Bottom of the lowest band, from local energies, in a one-dimensional lattice without a centre of inversion

A particle in the infinite continuum has H = −∇² + V, where

V = −0.3 C₁ − 0.2 C₂ + 0.1 C₃
C₁ = cos x
C₂ = cos 2x
C₃ = sin 3x

Here x is the position times the lattice's wave number b, and energies are in units of ħ²b²/2m. Bound the least energy E₀, which is measured from V's mean.

Bounds are rounded outwards (lower ones down, upper ones up). Percentages come from the printed numbers.

Term by term V ≥ −(0.3×1 + 0.2×1 + 0.1×1) = −0.6, and subdividing the cell proves V ≥ v = −0.536. To improve on E₀ ≥ −0.536, write H = (∇ + ∇S)†·(∇ + ∇S) + ε, with S real and periodic. Here ε = V + ∇²S − |∇S|² is the local energy of exp(−S). The first term is nonnegative and annihilates exp(−S), so min ε ≤ E₀ ≤ max ε (Barta).

Build S from C₁, C₂ and C₃. Each symmetrized wave C below has −∇²C = tC, so its coefficient in ∇Cᵢ·∇Cⱼ is that in CᵢCⱼ times (tᵢ + tⱼ − t)/2.

wave | t | size at most
C₁ | 1 | 1
C₂ | 4 | 1
C₃ | 9 | 1
C₄ = sin x | 1 | 1
C₅ = sin 2x | 4 | 1
C₆ = cos 3x | 9 | 1
C₇ = cos 4x | 16 | 1
C₈ = sin 4x | 16 | 1
C₉ = sin 5x | 25 | 1
C₁₀ = cos 6x | 36 | 1

C₁² = 1/2 + (1/2) C₂, so |∇C₁|² = 1/2 − (1/2) C₂
C₁C₂ = (1/2) C₁ + (1/2) C₆, so ∇C₁·∇C₂ = C₁ − C₆
C₁C₃ = (1/2) C₅ + (1/2) C₈, so ∇C₁·∇C₃ = (3/2) C₅ − (3/2) C₈
C₂² = 1/2 + (1/2) C₇, so |∇C₂|² = 2 − 2 C₇
C₂C₃ = (1/2) C₄ + (1/2) C₉, so ∇C₂·∇C₃ = 3 C₄ − 3 C₉
C₃² = 1/2 − (1/2) C₁₀, so |∇C₃|² = 9/2 + (9/2) C₁₀

For S = s₁C₁ + s₂C₂ + s₃C₃, ε has mean −0.5 s₁² − 2 s₂² − 4.5 s₃², and its terms include C₁ times −0.3 − s₁ − 2 s₁s₂, C₂ times −0.2 − 4 s₂ + 0.5 s₁² and C₃ times 0.1 − 9 s₃.

The coefficients −0.3, −0.05 and 1/90 would make ∇²S cancel V. Tuned for a term-by-term estimate, S = −0.32 C₁ − 0.037 C₂ + 0.011 C₃ gives
ε = −0.0544825 − 0.00368 C₁ − 0.0008 C₂ + 0.001 C₃ + 0.002442 C₄ + 0.01056 C₅ + 0.02368 C₆ + 0.002738 C₇ − 0.01056 C₈ − 0.002442 C₉ − 0.0005445 C₁₀.
The waves add up to at most 0.05845 in size, so E₀ ≥ −0.1130.

Tuned for the true minimum, S = −0.31 C₁ − 0.031 C₂ + 0.012 C₃ gives
ε = −0.05062 − 0.00922 C₁ − 0.02795 C₂ − 0.008 C₃ + 0.002232 C₄ + 0.01116 C₅ + 0.01922 C₆ + 0.001922 C₇ − 0.01116 C₈ − 0.002232 C₉ − 0.000648 C₁₀.
At x = π, ε ≈ −0.0873, and subdivision proves −0.0876 ≤ ε ≤ 0.004 everywhere.

Since min ε is concave in S, it can be maximized numerically, and then proved by subdivision. The listed waves join S in order of their terms' sizes in the last ε above. The shortfall is measured from the upper end of −0.055384 ≤ E₀ ≤ −0.055383, which Ritz's method and a Schur complement give in 53 fully symmetric functions (the ground state is positive, so it has that symmetry).

waves in S | rounded coefficients of C₁, C₂, C₃ | E₀ ≥ | relative shortfall | time
C₁, C₂ and C₃ | −0.30, −0.030, 0.012 | −0.0855 | 54% | 7 ms
+ C₅, C₆ | −0.32, −0.037, 0.010 | −0.0666 | 20% | 12 ms
+ C₄, C₈, C₉ | −0.32, −0.036, 0.011 | −0.05637 | 1.8% | 16 ms
+ C₇, C₁₀ | −0.32, −0.036, 0.011 | −0.05599 | 1.1% | 16 ms
+ 10 more from the previous row's ε | −0.32, −0.036, 0.011 | −0.05577 | 0.70% | 30 ms
+ 12 more from the previous row's ε | −0.32, −0.036, 0.011 | −0.05568 | 0.54% | 45 ms

Add one wave to C₁, C₂ and C₃ and optimize again, for six of the seven others. C₄ with a rounded coefficient of 0.019 gives E₀ ≥ −0.0764 (removing 30% of the shortfall), C₅ with 0.0051 gives −0.0804 (17%), C₆ with 0.0028 gives −0.0687 (56%), C₇ with 0.00084 gives −0.0835 (6.6%), C₈ with −0.0012 gives −0.0810 (15%) and C₉ with −0.00051 gives −0.0783 (24%).

Second-order perturbation theory gives −0.3²×(1/2)/1 − 0.2²×(1/2)/4 − 0.1²×(1/2)/9 ≈ −0.05056, which is provably too high, by about 8.7% of |E₀|.